Ising model on the pyrochlore lattice, with J₁, J₃, J₄ and J₅

The infinite pyrochlore lattice has sites (0,0,0), (1,1,0), (1,0,1), (0,1,1), repeated with periods (2,2,0), (2,0,2) and (0,2,2), with metric R² = x² + y² + z². Each site has a spin σ = ±1, and H = Σ J σᵢσⱼ, counting each pair once, with couplings labelled by symmetry class.

class | R² | example | pairs per site
1 | 2 | (0,0,0) to (1,1,0) | 3
3 | 8 | (0,0,0) to (−2,2,0), no site at its midpoint | 3
4 | 10 | (0,0,0) to (−3,1,0) | 6
5 | 14 | (0,0,0) to (3,2,1) | 12

Bound the ground-state energy per site, E₀, for (J₁, J₃, J₄, J₅) = (4, 2, 2, −3), (−6, 3, −2, 3), (3, −1, 1, 1), (6, 1, −2, −1), (−8, 1, −1, 1) and (−5, 2, 2, 1).

With spatial averages C = ⟨σᵢσⱼ⟩, the energy per site is E = 3J₁C₁ + 3J₃C₃ + 6J₄C₄ + 12J₅C₅. An inequality that holds in every state of a small cluster can be averaged over all the cluster's symmetry images. That makes it a linear constraint on these moments in any configuration, periodic or not. Below, a, b, c, … are the values on a cluster's sites, in order, and brackets give the classes of their pairs. Each step adds a constraint that the last optimum violates, and minimizes E again. The steps were picked from a wider search, with the final certificate known.

For (4, 2, 2, −3), E = 12C₁ + 6C₃ + 12C₄ − 36C₅. Term by term, E ≥ −66 at the moments (C₁, C₃, C₄, C₅) = (−1, −1, −1, 1).
On the triangle a (3,0,−1), b (0,0,0), c (2,3,1) [ab in class 4; ac, bc in 5], ⟨(a+b−c)²⟩ = 3 + 2C₄ − 4C₅ ≥ 1, as the sum is odd, so L₁ = 1 + C₄ − 2C₅ ≥ 0. It was −2 at the last optimum; now linear programming gives E ≥ −42 at (−1, −1, 1, 1).
On the triangle a (0,0,0), b (1,1,0), c (3,−2,1) [ab in 1; ac, bc in 5], (a+b−c)² ≥ 1 gives L₂ = 1 + C₁ − 2C₅ ≥ 0. It was −2; now E ≥ −30 at (−1, −1, −1, 0).
On (0,0,0), (−2,2,0), (−2,0,2) [all pairs in class 3], (a+b+c)² ≥ 1 gives L₃ = 1 + 3C₃ ≥ 0. It was −2; now E ≥ −26 at (−1, −1/3, −1, 0).
On (0,0,0), (−3,1,0), (0,1,1) [ac in 1; ab, bc in 4], (a+b+c)² ≥ 1 gives L₄ = 1 + C₁ + 2C₄ ≥ 0. It was −2; now E ≥ −22 at (−1/3, −1/3, −1/3, 1/3).
The certificate is E + 22 = 8L₁ + 10L₂ + 2L₃ + 2L₄, in which no term is negative. From above, a search of periodic cells suggests σ = −1 only where 2x + y ≡ 0, 3 mod 4 (8-site cell). Per cell 16 of 24, 16 of 24, 32 of 48 and 32 of 96 pairs are antiparallel, which matches the optimum, so E₀ = −22.
Relative to the ordering energy (a uniformly random configuration’s energy minus this one’s), 22, the gap went 200%, 91%, 36%, 18%, 0, and dropping one constraint reopens it to 73% (L₁), 73% (L₂), 18% (L₃) or 18% (L₄). For general couplings the multipliers are 2J₄ − 2J₁ − 4J₅ on L₁, 2J₁ − 2J₄ − 2J₅ on L₂, J₃ on L₃ and J₁ + 2J₄ + 2J₅ on L₄. Varying J₅ alone, the proof holds for −4 ≤ J₅ ≤ −1.

For (−6, 3, −2, 3), E = −18C₁ + 9C₃ − 12C₄ + 36C₅. With L₁ to L₄, E ≥ −69 at (1, −1/3, 1, −1).
On (3,−1,0), (0,0,0), (0,1,1) [bc in 1; ab in 4; ac in 5], (a−b+c)² ≥ 1 gives L₅ = 1 − C₁ − C₄ + C₅ ≥ 0. It was −2; now E ≥ −45 at (1, −1/3, −1, −1).
On (3,1,−2), (0,0,0), (2,3,1) [all pairs in class 5], (a+b+c)² ≥ 1 gives L₆ = 1 + 3C₅ ≥ 0. It was −2; now E ≥ −29 at (1, −1/3, −1/3, −1/3).
On a (2,0,2), b (1,0,1), c (1,1,0), d (2,2,0) [ab, bc, cd in 1; da in 3], one of a = b, b = c, c = d, d ≠ a must fail. Their failure rates obey 3(1 − C₁)/2 + (1 + C₃)/2 ≥ 1, or L₇ = 2 − 3C₁ + C₃ ≥ 0. It was −4/3; now E ≥ −79/3 at (5/9, −1/3, 1/9, −1/3).
On a (2,2,0), b (1,0,1), c (0,1,1), d (3,2,1), e (2,0,2) [ad, bc, be in 1; ab, ac, ce, de in a further class 2, with R² = 6; ae, bd in 3; cd in 4], ⟨(a−b+c−d+e)²⟩ = 5 − 6C₁ + 4C₃ − 2C₄ ≥ 1, so L₈ = 2 − 3C₁ + 2C₃ − C₄ ≥ 0. It was −4/9; now E ≥ −25 at (1/3, −1/3, 1/3, −1/3).
The certificate is E + 25 = L₃ + 9L₅ + 9L₆ + 3L₈. Take σ = −1 only where y ≡ 0, 1 mod 4 (8-site cell). Per cell 8 of 24, 16 of 24, 16 of 48 and 64 of 96 pairs are antiparallel, which matches the optimum, so E₀ = −25.
Relative to the ordering energy, 25, the gap went 176%, 80%, 16%, 5.3%, 0, and dropping one constraint reopens it to 8.0% (L₃), 32% (L₅), 69% (L₆) or 5.3% (L₈). As C₁ = 1/3 + (1/3)L₃ + (1/2)L₅ − (1/6)L₆ − (1/2)L₈, any configuration within ε of E₀ has 1/3 − (1/6)ε ≤ C₁ ≤ 1/3 + (1/3)ε.

For (3, −1, 1, 1), E = 9C₁ − 3C₃ + 6C₄ + 12C₅. With L₁ to L₈, E ≥ −16 at (−1, 1, 0, −1/3).
On (0,0,0), (1,1,0), (1,0,1) [all pairs in class 1], (a+b+c)² ≥ 1 gives L₉ = 1 + 3C₁ ≥ 0. It was −2; now E ≥ −12 at (−1/3, 1, −1/3, −1/3).
The certificate is E + 12 = 3L₄ + 4L₆ + 2L₉ + 3(1 − C₃). Take σ = −1 only where z ≡ 0 mod 2 (4-site cell). Per cell 8 of 12, 0 of 12, 16 of 24 and 32 of 48 pairs are antiparallel, which matches the optimum, so E₀ = −12.
Relative to the ordering energy, 12, the gap went 33%, 0, and dropping one constraint reopens it to 33% (L₄), 67% (L₆) or 33% (L₉). As C₄ = −1/3 + (1/2)L₄ − (1/6)L₉, any configuration within ε of E₀ has −1/3 − (1/12)ε ≤ C₄ ≤ −1/3 + (1/6)ε.

For (6, 1, −2, −1), E = 18C₁ + 3C₃ − 12C₄ − 12C₅. With L₁ to L₉, E ≥ −23 at (−1/3, −1/3, 1, 1/3).
On the sites of L₄, (a−b+c)² ≥ 1 gives L₁₀ = 1 + C₁ − 2C₄ ≥ 0. It was −4/3; now E ≥ −15 at (−1/3, −1/3, 1/3, 1/3).
On a (3,0,−1), b (3,−1,0), c (0,0,0), d (0,1,1), e (3,2,1), f (3,1,2) [ab, cd, ef in 1; ae, bf in 3; ac, af, bc, be, de, df in 4; ad, bd, ce, cf in 5], ⟨(a+b−c−2d+e+f)²⟩ = 9 + 8C₁ + 4C₃ − 8C₄ − 12C₅ ≥ 1, so L₁₁ = 2 + 2C₁ + C₃ − 2C₄ − 3C₅ ≥ 0. It was −2/3; now E ≥ −13 at (−1/3, 1/3, 1/3, 1/3).
On a (4,0,0), b (1,1,0), c (2,2,0), d (1,0,1), e (4,1,1) [ae, bc, bd in 1; cd, ce in 2; ac in 3; ab, ad, be, de in 4], ⟨(b+c+d−a−e)²⟩ = 5 + 6C₁ − 2C₃ − 8C₄ ≥ 1, so L₁₂ = 2 + 3C₁ − C₃ − 4C₄ ≥ 0. It was −2/3; now E ≥ −37/3 at (−1/3, −1/3, 1/3, 1/9).
On a (0,0,0), b (1,1,0), c (1,0,1), d (0,1,1), e (3,2,1), f (2,3,1), g (3,1,2), k (1,3,2), l (2,1,3), m (1,2,3) [ab, ac, ad, bc, bd, cd, ef, eg, fk, gl, km, lm in 1; be, bf, cg, cl, dk, dm, ek, el, fg, fm, gm, kl in 2; bg, bk, ce, cm, df, dl, em, fl, gk in 3; bl, bm, cf, ck, de, dg in 4; ae, af, ag, ak, al, am in 5], ⟨(e+f+g+k+l+m−2a−b−c−d)²⟩ = 13 + 30C₁ − 6C₃ − 12C₄ − 24C₅ ≥ 1, so L₁₃ = 2 + 5C₁ − C₃ − 2C₄ − 4C₅ ≥ 0. It was −4/9; now E ≥ −11 at (−1/3, −1/3, 1/3, 0).
The certificate is E + 11 = 2L₃ + 3L₁₀ + 3L₁₃. Take σ = −1 only at (0,0,0), (2,2,0), (1,5,0), (0,1,1), (3,2,1), (1,4,1), (1,3,2), (0,3,3), with periods (2,0,2), (2,4,−2), (−2,4,2) (16-site cell). Per cell 32 of 48, 32 of 48, 32 of 96 and 96 of 192 pairs are antiparallel, which matches the optimum, so E₀ = −11.
Relative to the ordering energy, 11, the gap went 109%, 36%, 18%, 12%, 0, and dropping one constraint reopens it to 10% (L₃), 2.1% (L₁₀) or 12% (L₁₃). For general couplings the multipliers are J₁ + J₃ + J₄ + 3J₅ on L₃, −6J₁ − 9J₄ − 21J₅ on L₁₀, 3J₁ + 3J₄ + 12J₅ on L₁₂ and −3J₅ on L₁₃. Varying J₄ alone, the proof holds for −2 ≤ J₄ ≤ −5/3.

For (−8, 1, −1, 1), E = −24C₁ + 3C₃ − 6C₄ + 12C₅. With L₁ to L₁₃, E ≥ −23 at (1, 1, −1/3, −1/3).
On a (−1,0,−1), b (0,0,0), c (1,1,0), d (2,2,0) [ab, bc, cd in 1; da in 5], one of a = b, b = c, c = d, d ≠ a must fail. Their failure rates obey 3(1 − C₁)/2 + (1 + C₅)/2 ≥ 1, or L₁₄ = 2 − 3C₁ + C₅ ≥ 0. It was −4/3; now E ≥ −55/3 at (5/9, −1/9, 1/9, −1/3).
On a (0,0,0), b (1,1,0), c (1,0,1), d (0,1,1), e (3,2,1), f (2,3,1), g (3,1,2), k (1,3,2), l (2,1,3), m (1,2,3), add these lines, whose means follow the arrows:
  −2(ab + ac + ad + ef + eg + fk + gl + km + lm) → −18C₁
  bg + bk + ce + cm + df + dl → 6C₃
  −(bl + bm + cf + ck + de + dg) → −6C₄
  ae + af + ag + ak + al + am → 6C₅
  ek + el + fg + fm + gm + kl − (be + bf + cg + cl + dk + dm) → 0, in class 2
Over 2¹⁰ states the least sum is −12, so L₁₅ = 2 − 3C₁ + C₃ − C₄ + C₅ ≥ 0. It was −2/9; now E ≥ −53/3 at (5/9, 1/9, 1/9, −1/3).
The certificate is E + 53/3 = 3L₅ + (2/3)L₆ + 4L₁₄ + 3L₁₅. Take σ = −1 only where z ≡ 0, 1, 2 mod 6 (12-site cell). Per cell 8 of 36, 16 of 36, 32 of 72 and 96 of 144 pairs are antiparallel, which matches the optimum, so E₀ = −53/3.
Relative to the ordering energy, 53/3, the gap went 30%, 3.8%, 0, and dropping one constraint reopens it to 11% (L₅), 7.5% (L₆), 30% (L₁₄) or 3.8% (L₁₅). The simpler choice of σ = +1 everywhere has moments (1, 1, 1, 1), so the certificate's nonzero term is L₆ = 4, and it lies (2/3)·4 = 8/3 above the lower bound.

For (−5, 2, 2, 1), E = −15C₁ + 6C₃ + 12C₄ + 12C₅. With L₁ to L₁₅, E ≥ −71/3 at (5/9, −1/3, −7/9, −1/3).
On (0,0,0), (−1,3,0), (−3,0,1) [ab, ac in 4; bc in 5], (a+b+c)² ≥ 1 gives L₁₆ = 1 + 2C₄ + C₅ ≥ 0. It was −8/9; now E ≥ −55/3 at (5/9, −1/3, −1/3, −1/3).
On a (0,−1,−1), b (−1,0,−1), c (2,1,−1), d (1,2,−1), e (−1,−1,0), f (0,0,0), g (1,1,0), k (2,2,0), l (2,−1,1), m (1,0,1), o (−1,2,1), p (1,−1,2), r (2,0,2), s (−1,1,2), t (0,2,2), add:
  2(be + dk + pr) + ab + ae + cd + ck + lp + lr − 3(bf + dg + ef + gk + mp + mr) − 6(af + cg + lm) − 8(fg + fm + gm) → −48C₁
  2(ac + al + bd + cl + ep + kr) → 12C₃
  2(ad + ap + bc + cr + el + kl) + bs + dt + eo + ko + pt + rs → 18C₄
  3(ak + ar + bl + ce + cp + dl) + 2(ao + as + bt + co + ct + ds + et + ks + ls + lt + op + or) + bk + bp + de + dr + er + kp → 48C₅
  ag + am + cf + cm + fl + gl − (fo + fs + go + gt + ms + mt) → 0, in class 2
Over 2¹⁵ states the least sum is −42, so L₁₇ = 7 − 8C₁ + 2C₃ + 3C₄ + 8C₅ ≥ 0. It was −16/9; now E ≥ −217/13 at (5/9, −1/3, −55/117, −7/117).
On the tetrahedron a (2,−1,1), b (−1,−1,0), c (0,0,0), d (1,0,1) [bc, cd, da in 1; ab in 4], one of a ≠ b, b = c, c = d, d = a must fail. Their failure rates obey (1 + C₄)/2 + 3(1 − C₁)/2 ≥ 1, or L₁₈ = 2 − 3C₁ + C₄ ≥ 0. It was −16/117; now E ≥ −771/47 at (73/141, −1/3, −21/47, −5/47).
On a (2,0,−2), b (0,2,−2), c (0,−1,−1), d (−1,0,−1), e (3,0,−1), f (2,1,−1), g (1,2,−1), k (0,3,−1), l (0,0,0), m (1,1,0), o (2,2,0), p (2,−1,1), r (1,0,1), s (0,1,1), t (−1,2,1), u (3,2,1), v (2,3,1), w (2,0,2), β (0,2,2), add:
  2(fg + fo + go + lr + ls + rs) − 4(af + bg + cl + dl + ef + gk + ou + ov + pr + rw + st + sβ) − 12(fm + gm + lm + mo + mr + ms) → −108C₁
  2(ab + al + bl + cf + cp + dg + dt + er + eu + fp + gt + ks + kv + ow + oβ + ru + sv + wβ) → 36C₃
  2(ar + bs + cg + df + el + fw + gβ + kl + op + ot + rv + su) + ad + ap + bc + bt + ce + dk + ew + kβ + pu + tv + uβ + vw → 36C₄
  2(ak + as + au + be + br + bv + co + ct + cw + do + dp + dβ + es + ev + ft + fβ + gp + gw + kr + ku + lu + lv + pβ + tw) → 48C₅
Over 2¹⁹ states the least sum is −84, so L₁₉ = 7 − 9C₁ + 3C₃ + 3C₄ + 4C₅ ≥ 0. It was −20/47; now E ≥ −111/7 at (103/231, −1/3, −31/77, −15/77).
On a (2,0,−2), b (3,1,−2), c (0,2,−2), d (1,3,−2), e (3,0,−1), f (0,3,−1), g (3,−1,0), k (0,0,0), l (4,0,0), m (3,3,0), o (2,−1,1), p (1,0,1), r (0,1,1), s (4,1,1), t (3,2,1), u (2,3,1), v (2,0,2), w (3,1,2), add:
  2(ab + ae + be + kp + kr + mt + mu + pr + tu) − 2(gl + go + ls + ov + sw + vw) → 6C₁
  6(ep + et + pt) + 4(ak + bm + ru) + 3(ac + bd + ck + dm + fr + fu) + 2(gw + lv + os) → 54C₃
  4(ap + bt + ek + em + pu + rt) + 2(ad + ao + bc + bs + cr + du + ev + ew + fk + fm + gk + gt + lm + lp + ot + ps + rw + uv) → 60C₄
  5(at + bp + er + eu + kt + mp) + 3(am + ar + bk + bu + ce + cp + de + dt + fp + ft + ku + mr) + 2(af + as + bf + bo + cm + cu + dk + dr + gr + kw + lu + mv) → 90C₅
Over 2¹⁸ states the least sum is −54, so L₂₀ = 9 + C₁ + 9C₃ + 10C₄ + 15C₅ ≥ 0. It was −116/231; now E ≥ −6651/421 at (195/421, −121/421, −171/421, −79/421).
The certificate is E + 6651/421 = (2415/842)L₁₆ + (123/842)L₁₇ + (1305/842)L₁₉ + (99/842)L₂₀. Take σ = −1 only at (0,0,0), (1,1,0), (2,2,0), (3,3,0), (1,0,1), (0,1,1), (3,2,1), (0,3,3), with periods (2,0,2), (2,4,−2), (−2,4,2) (16-site cell). Per cell 12 of 48, 32 of 48, 72 of 96 and 96 of 192 pairs are antiparallel, and the moments are (1/2, −1/3, −1/2, 0), so −6651/421 ≤ E₀ ≤ −31/2. The gap, (123/842)·(5/6) + (99/842)·(3/2) = 251/842, comes from L₁₇ = 5/6 and L₂₀ = 3/2. The search did not close it.
Relative to the ordering energy, 31/2, the gap went 53%, 18%, 7.7%, 5.8%, 2.3%, 1.9%, and dropping one constraint widens it to 9.2% (L₁₆), 2.6% (L₁₇), 5.8% (L₁₉) or 2.3% (L₂₀). The simpler choice of σ = −1 only where x + y − z ≡ 0 mod 8 (8-site cell) has moments (1/2, 0, −1/2, 0), so the certificate's nonzero terms are L₁₇ = 3/2, L₁₉ = 1 and L₂₀ = 9/2, and it lies (123/842)·(3/2) + (1305/842)·1 + (99/842)·(9/2) = 1935/842 above the lower bound.

The searches whose results were kept took 2 s.